Casimir inequalities for the spin-½ Heisenberg chain of linked three-pointed stars

Each cell n ∈ ℤ has spins aₙ, bₙ, cₙ and dₙ of length ½ (ħ = 1), and

H = Σₙ [2 (aₙ·bₙ + bₙ·cₙ + bₙ·dₙ) + dₙ·aₙ₊₁].

Bound the ground-state energy per cell, e, in exact rationals by adding angular momenta.

Bounds and percentage ranges are rounded outwards (lower ends down, upper ends up), but a fraction's decimal after ≈ is rounded to the nearest. The gap and percentages come from the printed bounds.

Averaged over n, let x = ⟨aₙ·bₙ + bₙ·dₙ⟩/2, y = ⟨bₙ·cₙ⟩ and z = ⟨dₙ·aₙ₊₁⟩, so that e = 4x + 2y + z. A block here is two groups of spins, with one coupling inside each and one between them. The pairs in a group of total length A add up to [A(A + 1) − Σs(s + 1)]/2, and groups of lengths A ≥ B have a scalar product in [−B(A + 1), AB]. A block's lowest level, averaged over its images under the lattice's symmetries, is a linear inequality on the means, and a linear program combines these.

Single bonds give x ≥ −3/4, y ≥ −3/4 and z ≥ −3/4, so e ≥ −3 − 3/2 − 3/4 = −21/4 = −5.25.

Blocks of three spins:
- b₁·(a₁ + d₁) ≥ −½×(1 + 1), so x ≥ −1/2 (the last optimum had −3/4).
- b₁·(a₁ + c₁) ≥ −½×(1 + 1), so x + y ≥ −1 (was −3/2).
- a₂·(d₁ + b₂) ≥ −½×(1 + 1), so x + z ≥ −1 (was −3/2).
Then e = x + 2(x + y) + (x + z) ≥ −1/2 − 2 − 1 = −7/2 = −3.5. An optimal point is x = −1/2, y = −1/2, z = −1/2.

Blocks of four spins:
- b₁·(a₁ + c₁ + d₁) ≥ −½×(3/2 + 1), so 2x + y ≥ −5/4 (was −3/2).
Then e = (x + y) + (2x + y) + (x + z) ≥ −1 − 5/4 − 1 = −13/4 = −3.25. An optimal point is x = −1/4, y = −3/4, z = −3/4. Such blocks of five or six gain nothing in x, y and z alone.

All two-group blocks of up to six among seven consecutive spins (ordered a₁, b₁, c₁, d₁, a₂, …), with 16 unknowns, stay at −13/4.

From above, take products of blocks in which two groups at full length are coupled to their least total spin. The projection theorem gives the moments, and a bond between blocks has their product. Periods of 1 and 2 cells were searched.
- Single spins, repeated every two cells: point a₁, c₁, d₁, b₂ up and b₁, a₂, c₂, d₂ down. Then x = −1/4, y = −1/4 and z = −1/4, so e ≤ −7/4 = −1.75.
- Pairs, repeated every cell: couple b₁ with c₁ to a singlet, so that ⟨b₁·c₁⟩ = −3/4; likewise d₁ with a₂. Then x = 0, y = −3/4 and z = −3/4, so e ≤ −9/4 = −2.25.
- Up to five spins, repeated every two cells: couple a₁ + c₁ + d₁ (spin 3/2) with b₁ to total spin 1, pointing up, so that, for example, ⟨a₁·b₁⟩ = −5/12, ⟨aᶻ₁⟩ = 5/12 and ⟨bᶻ₁⟩ = −1/4; likewise a₂ + c₂ + d₂ with b₂, pointing down. Then x = −5/12, y = −5/12 and z = −25/144, so e ≤ −385/144 ≈ −2.6736.

Numerically, locally translation-invariant density matrices on 11 spins certify e ≥ −2.9041 (1 s for the best cluster tried), and a matrix-product state of bond dimension 32 certifies e ≤ −2.8963 (0.6 s). The gap between the rational bounds −13/4 and −385/144 is 0.576, about 20% of |e| ≈ 2.8963. By the numerical bounds, the rational lower bound's own error is 60 to 62% of that gap.

The matrix-product state has x = −0.336, y = −0.519 and z = −0.514 (uncertified). Its excess over −13/4 is the sum of each inequality's slack times its multiplier:

inequality | slack | multiplier | product
x + y ≥ −1 | 0.145 | 1 | 0.145
2x + y ≥ −5/4 | 0.059 | 1 | 0.059
x + z ≥ −1 | 0.150 | 1 | 0.150

These products, from the rounded means, add up to 0.354.